A spin-8 Bose gas with collision energies 8, 3, 9, 9, 6, 8, 1, 0, 3: bounds for all particle numbers

N bosons of spin f = 8 share one spatial mode, so each has 17 states. With n_F the number of pairs of total spin F = 0, 2, 4, 6, 8, 10, 12, 14, 16,
H = 8 n₀ + 3 n₂ + 9 n₄ + 9 n₆ + 6 n₈ + 8 n₁₀ + n₁₂ + 3 n₁₆.
Bound the ground-state energy E_N for every N, and the energy per pair e = lim 2E_N/N².

Bounds are rounded outwards (lower ones down, upper ones up). Gaps and percentages come from the printed numbers.

The energy per pair is linear in the fractions x_F of pairs with each F, and any condensate bounds it from above. In one Zeeman state the x_F are squared Clebsch–Gordan coefficients, and the energies are about 3 for |8⟩, 1.548 for |7⟩, 1.550 for |6⟩, 3.431 for |5⟩, 3.610 for |4⟩, 4.341 for |3⟩, 4.641 for |2⟩, 4.120 for |1⟩ and 4.329 for |0⟩. The lowest has x = (0, 0, 0, 0, 0, 0, 0, 15/31, 16/31). Among all superpositions of two Zeeman states, the following have the two lowest interior minima. The state √p |7⟩ + √(1 − p) |4⟩ has at most (48/31) p² + 3.6105 (1 − p)² + (2490/899) p(1 − p), which is at most 1.538 at p = 0.932. The state √p |8⟩ + √(1 − p) |6⟩ has at most 3 p² + 1.5500 (1 − p)² + (90/31) p(1 − p), which is at most 1.545 at p = 3/50. Varying all 17 amplitudes gives e ≤ 1.528, with x ≈ (0, 0, 0, 0.00001, 0.00035, 0.00267, 0.25910, 0.32301, 0.41486).

For k = 1, …, 16, the rank-k multipole's square, N + 2 Σ R_k(F) n_F with the 6j symbol R_k(F) = 17{8 8 F; 8 8 k}, isn't negative. So G_k = Σ R_k(F) x_F ≥ −1/(N − 1), which tends to 0. Minimizing over the x_F under such conditions bounds e from below. Start from e ≥ 0 at x₁₄ = 1, and each time impose the violated one that gains most.
1. G₃ = (−1596 x₀ − 1211 x₂ − 469 x₄ + 301 x₆ + 714 x₈ + 505 x₁₀ − 231 x₁₂ − 735 x₁₄ + 784 x₁₆)/1596 is −35/76 there. Imposing G₃ ≥ 0 gives e ≥ 1.451, at x₁₄ = 16/31 and x₁₆ = 15/31. In its place, G₂ (which was −0.18) would give 0.515 and G₄ (which was −0.29) would give 0.451.
All 16 now hold. As Σ x_F = 1,
8 x₀ + 3 x₂ + 9 x₄ + 9 x₆ + 6 x₈ + 8 x₁₀ + x₁₂ + 3 x₁₆ = 45/31 + (684/217) G₃ + (2105/217) x₀ + (855/217) x₂ + (1839/217) x₄ + (1509/217) x₆ + (681/217) x₈ + (272/49) x₁₀ + (1/217) x₁₂,
so for every N, (45/31) N(N − 1) − (684/217) N ≤ 2E_N ≤ 1.528 N(N − 1).

Unrounded, the best condensate has, for k ≤ 8, G₁ ≈ 0.54, G₂ ≈ 0.10, G₃ ≈ 0.019, G₄ ≈ 0.12, G₅ ≈ 0.15, G₆ ≈ 0.090, G₇ ≈ 0.060, G₈ ≈ 0.096. With its energy rounded up to 1.528, the excess of 0.077 over 1.451 comes from the certificate's terms (multiplier times value in the unrounded state), led by (684/217)·0.0185 for G₃ (76%) and (272/49)·0.00267 for x₁₀ (19%). The other 5% is rounding and smaller terms.

Any q of the bosons have at least the q-particle ground energy, so that energy per pair also bounds e. It can be taken for the plain H, or after subtracting the best multiples of the G_k.
q | levels | e ≥, plain | e ≥, with G_k | gap | time
2 | 9 | 0.000 | 1.451 | 3.1% | 1 ms
3 | 41 | 0.743 | 1.451 | 3.1% | 60 ms
4 | 177 | 1.032 | 1.451 | 3.1% | 0.1 s
Gaps are shares of 205/51 − 1.528, the gain over the mean pair energy. So 1.451 ≤ e ≤ 1.528. With the energy capped at that upper bound, the linear program proves that the optimal condensate has x₀ ≤ 0.003 and a spin per boson, √(72 G₁), of 5.66 to 6.99.

At finite N, the bounds on E_N are:
N | ≥ (same certificate) | ≥ (linear program at this N) | ≤ (diagonalization) | ≤ (condensate)
4 | 2.4 | 2.4 | 6.2 | 9.2
5 | 6.6 | 6.6 | 11.0 | 15.3
6 | 12.3 | 12.3 | 18.2 | 23.0
8 | 28.0 | 28.0 | 36.3 | 42.8